Bottom of the lowest band, from local energies, in a rectangular lattice with plane group p2gg

A particle in the infinite continuum has H = −∇² + V, where

V = −1.5 C₁ − C₂
C₁ = sin 2x sin y
C₂ = cos 3x cos y

The coordinates are the phases bᵢ·r of the cell's reciprocal basis, so ∇² = ∂x² + 2∂y², with energies in units of ħ²b₁²/2m. Reciprocal vectors G = (h, j) have integer entries, and |G|² = h² + 2j². Bound the least energy E₀, which is measured from V's mean.

Bounds are rounded outwards (lower ones down, upper ones up). Percentages come from the printed numbers.

Term by term V ≥ −(1.5×1 + 1×1) = −2.5, and subdividing the cell proves V ≥ v = −1.72. To improve on E₀ ≥ −1.72, write H = (∇ + ∇S)†·(∇ + ∇S) + ε, with S real and periodic. Here ε = V + ∇²S − |∇S|² is the local energy of exp(−S). The first term is nonnegative and annihilates exp(−S), so min ε ≤ E₀ ≤ max ε (Barta).

Build S from C₁ and C₂. Each symmetrized wave C below has −∇²C = tC, so its coefficient in ∇Cᵢ·∇Cⱼ is that in CᵢCⱼ times (tᵢ + tⱼ − t)/2.

wave | t | size at most
C₁ | 6 | 1
C₂ | 11 | 1
C₃ = cos 2y | 8 | 1
C₄ = sin x sin 2y | 9 | 1
C₅ = cos 4x | 16 | 1
C₆ = cos 4x cos 2y | 24 | 1
C₇ = sin 5x sin 2y | 33 | 1
C₈ = cos 6x | 36 | 1
C₉ = cos 6x cos 2y | 44 | 1

C₁² = 1/4 − (1/4) C₃ − (1/4) C₅ + (1/4) C₆, so |∇C₁|² = 3/2 − (1/2) C₃ + (1/2) C₅ − (3/2) C₆
C₁C₂ = −(1/4) C₄ + (1/4) C₇, so ∇C₁·∇C₂ = −C₄ − 2 C₇
C₂² = 1/4 + (1/4) C₃ + (1/4) C₈ + (1/4) C₉, so |∇C₂|² = 11/4 + (7/4) C₃ − (7/4) C₈ − (11/4) C₉

For S = s₁C₁ + s₂C₂, ε has mean −1.5 s₁² − 2.75 s₂², and its terms include C₁ times −1.5 − 6 s₁ and C₂ times −1 − 11 s₂.

The coefficients −0.25 and −1/11 would make ∇²S cancel V. Tuned for a term-by-term estimate, S = −0.25 C₁ − 0.091 C₂ gives
ε = −0.11652275 + 0.001 C₂ + 0.01675825 C₃ + 0.0455 C₄ − 0.03125 C₅ + 0.09375 C₆ + 0.091 C₇ + 0.01449175 C₈ + 0.02277275 C₉.
The waves add up to at most 0.3166 in size, so E₀ ≥ −0.434.

Tuned for the true minimum, S = −0.22 C₁ − 0.089 C₂ gives
ε = −0.09438275 − 0.18 C₁ − 0.021 C₂ + 0.01033825 C₃ + 0.03916 C₄ − 0.0242 C₅ + 0.0726 C₆ + 0.07832 C₇ + 0.01386175 C₈ + 0.02178275 C₉.
Subdivision proves −0.287 ≤ ε ≤ 0.18 everywhere.

Since min ε is concave in S, it can be maximized numerically, and then proved by subdivision. The listed waves join S in order of their terms' sizes in the last ε above. The shortfall is measured from the upper end of −0.115460 ≤ E₀ ≤ −0.115459, which Ritz's method and a Schur complement give in 432 fully symmetric functions (the ground state is positive, so it has that symmetry).

waves in S | rounded coefficients of C₁, C₂ | E₀ ≥ | relative shortfall | time
C₁ and C₂ | −0.22, −0.090 | −0.287 | 149% | 24 ms
+ C₆, C₇ | −0.25, −0.090 | −0.176 | 52% | 30 ms
+ C₄, C₅, C₉ | −0.25, −0.089 | −0.144 | 25% | 43 ms
+ C₃, C₈ | −0.25, −0.090 | −0.129 | 12% | 76 ms
+ 9 more from the previous row's ε | −0.25, −0.090 | −0.1185 | 2.6% | 0.1 s
+ 18 more from the previous row's ε | −0.25, −0.090 | −0.11570 | 0.21% | 0.3 s

Second-order perturbation theory gives −1.5²×(1/4)/6 − 1²×(1/4)/11 ≈ −0.11648, which is provably too low, by about 0.88% of |E₀|.

Scale V by λ, and compare the first row's bound and relative shortfall with those of the Schur complement on the 7 functions of least t, which lowers λV among the rest to a floor proved afresh for each λ. Barta's bounds use the unrounded coefficients.

λ | E₀ at most | floor of λV | rounded coefficients in S | Barta | Schur
0.25 | −0.007275775 | −0.43 | −0.061, −0.023 | −0.01996 (174%) | −0.007275816 (0.00056%)
1 | −0.115459 | −1.72 | −0.22, −0.090 | −0.287 (149%) | −0.115502 (0.037%)
4 | −1.660 | −6.88 | −0.60, −0.28 | −2.82 (70%) | −1.698 (2.3%)
16 | −14.9 | −27.5 | −1.3, −0.69 | −17.9 (20%) | −20.6 (38%)

Barta's bound is the higher only at λ = 16.